Classical spins with off-diagonal, compass and single-ion terms on the checkerboard lattice, with J₁, Γ₁, J₂, K₂ and A

The infinite checkerboard lattice consists of the integer points (x, y) with x + y odd, with metric R² = x² + y². Only symmetries that also keep the grid of points with x and y both even count. Each site has a classical unit vector S in three dimensions, and each pair of class 1 has the energy J₁ S·S′ − Γ₁ n_αn_β(S_αS′_β + S_βS′_α) and each pair of class 2 has the energy J₂ S·S′ + K₂(n·S)(n·S′). For the separation (x, y) from S to S′, n is the shortest integer vector along (x, y, 0), and α, β are the axes on which n is not zero. Each site adds A S_z².

class | R² | example | pairs per site
1 | 2 | (1,0) to (0,1) | 2
2 | 4 | (−1,0) to (1,0) | 1

Bound the ground-state energy per site, E₀, for (J₁, Γ₁, J₂, K₂, A) = (−3, 4, 2, 1, −2), (−6, 5, −3, 2, 3), (6, −2, −2, 1, 3) and (2, 5, −2, 3, −2).

Decimal bounds are rounded outwards (lower ones down, upper ones up). Gaps come from the printed bounds.

The Luttinger–Tisza method relaxes |S| = 1 on every site to ⟨|S|²⟩ = 1 on average. The energy is then a quadratic form in Fourier modes, so E₀ ≥ min λ(k), where λ is the lowest eigenvalue of Λ = ½ Σ M e^(ik·r), summed over the separations r from one sublattice to another, with M the matrix of a bond S·MS′ (and twice the single-ion matrix at r = 0). Here k·r = ux + vy, and the sublattices are those of (0,1) and (1,0). The nonzero upper entries are
Λ(1x,1x) = J₂ cos 2v
Λ(1x,2x) = Λ(1y,2y) = Λ(1z,2z) = 2J₁ cos u cos v
Λ(1x,2y) = Λ(1y,2x) = 2Γ₁ sin u sin v
Λ(1y,1y) = J₂ cos 2v + K₂ cos 2v
Λ(1z,1z) = J₂ cos 2v + A
Λ(2x,2x) = J₂ cos 2u + K₂ cos 2u
Λ(2y,2y) = J₂ cos 2u
Λ(2z,2z) = J₂ cos 2u + A

Symmetric points of the zone, with some exact eigenvalues, are:
k₁ = (0°, 0°): J₂ + A − 2J₁, 2J₁ + J₂ + A, and four more
k₂ = (90°, 0°): −J₂ − K₂, −J₂, A − J₂, J₂, J₂ + K₂, J₂ + A
k₃ = (90°, 90°): −2Γ₁ − J₂ − K₂, −2Γ₁ − J₂, 2Γ₁ − J₂ − K₂, A − J₂ (×2), 2Γ₁ − J₂

For (−3, 4, 2, 1, −2), the largest singular value of M is 7 in class 1 and 3 in class 2, and the single-ion term is at least −2, so term by term E₀ ≥ −2·7 − 3 − 2 = −19.
In floating point, λ = −6, −4, −11 at the symmetric points. The least found is −11, at k₃. A grid of N steps along each reciprocal period misses at most B(2π/N)²/8, where B sums bounds on Λ's second derivatives in those phases. With B = 13, the grids N = 8, 64, 8192 (refined only where needed, in interval arithmetic) each have the least λ = −11, and so prove E₀ ≥ −12.1, −11.016, −11.0001, in 0.1 s.
Coplanar spins with periods (2,2), (2,−2), pointing along [−1,0,0] at (1,0); [0,1,0] at (0,1); [1,0,0] at (3,0); [0,−1,0] at (2,1), have energies per site, coupling by coupling, of (0, −8, −2, −1, 0) and E = −11. So −11.0001 ≤ E₀ ≤ −11. Relative to the size of the upper bound, the gaps were 73% (terms) and 0.00091% (Luttinger–Tisza, all from the grid and rounding).

For (−6, 5, −3, 2, 3), the largest singular value of M is 11 in class 1 and 3 in class 2, and the single-ion term is at least 0, so term by term E₀ ≥ −2·11 − 3 = −25.
Here λ = −14.0416, −3, −9 at the symmetric points. The least found is −14.0416, at k₁. With B = 17, the grids N = 8, 64, 8192 each have the least λ = −14.04159, and so prove E₀ ≥ −15.4, −14.063, −14.0416.
Coplanar spins with periods (2,0), (0,2), pointing along [677,−736,0] at (1,0); [736,−677,0] at (0,1), have energies (−11.95823, 0, −3, 0.91664, 0) and E ≤ −14.0415. So −14.0416 ≤ E₀ ≤ −14.0415. The gaps were 78% (terms) and 0.00071% (Luttinger–Tisza, all from the grid and rounding).

For (6, −2, −2, 1, 3), the largest singular value of M is 8 in class 1 and 2 in class 2, and the single-ion term is at least 0, so term by term E₀ ≥ −2·8 − 2 = −18.
Here λ = −13.5104, −2, −3 at the symmetric points. The least found is −13.5104, at k₁. With B = 12, the grids N = 8, 64, 8192 each have the least λ = −13.5104, and so prove E₀ ≥ −14.44, −13.525, −13.5105.
Coplanar spins with periods (2,0), (0,2), pointing along [−1384,1443,0] at (1,0); [1443,−1384,0] at (0,1), have energies (−11.98955, 0, −2, 0.47914, 0) and E ≤ −13.5104. So −13.5105 ≤ E₀ ≤ −13.5104. The gaps were 33% (terms) and 0.00074% (Luttinger–Tisza, all from the grid and rounding).

For (2, 5, −2, 3, −2), the largest singular value of M is 7 in class 1 and 2 in class 2, and the single-ion term is at least −2, so term by term E₀ ≥ −2·7 − 2 − 2 = −18.
Here λ = −8, −4, −11 at the symmetric points. The least found is −11, at k₃. With B = 11, the grids N = 8, 64, 8192 each have the least λ = −11, and so prove E₀ ≥ −11.85, −11.014, −11.0001.
Coplanar spins with periods (2,2), (2,−2), pointing along [1,0,0] at (1,0); [0,−1,0] at (0,1); [−1,0,0] at (3,0); [0,1,0] at (2,1), have energies (0, −10, 2, −3, 0) and E = −11. So −11.0001 ≤ E₀ ≤ −11. The gaps were 64% (terms) and 0.00091% (Luttinger–Tisza, all from the grid and rounding).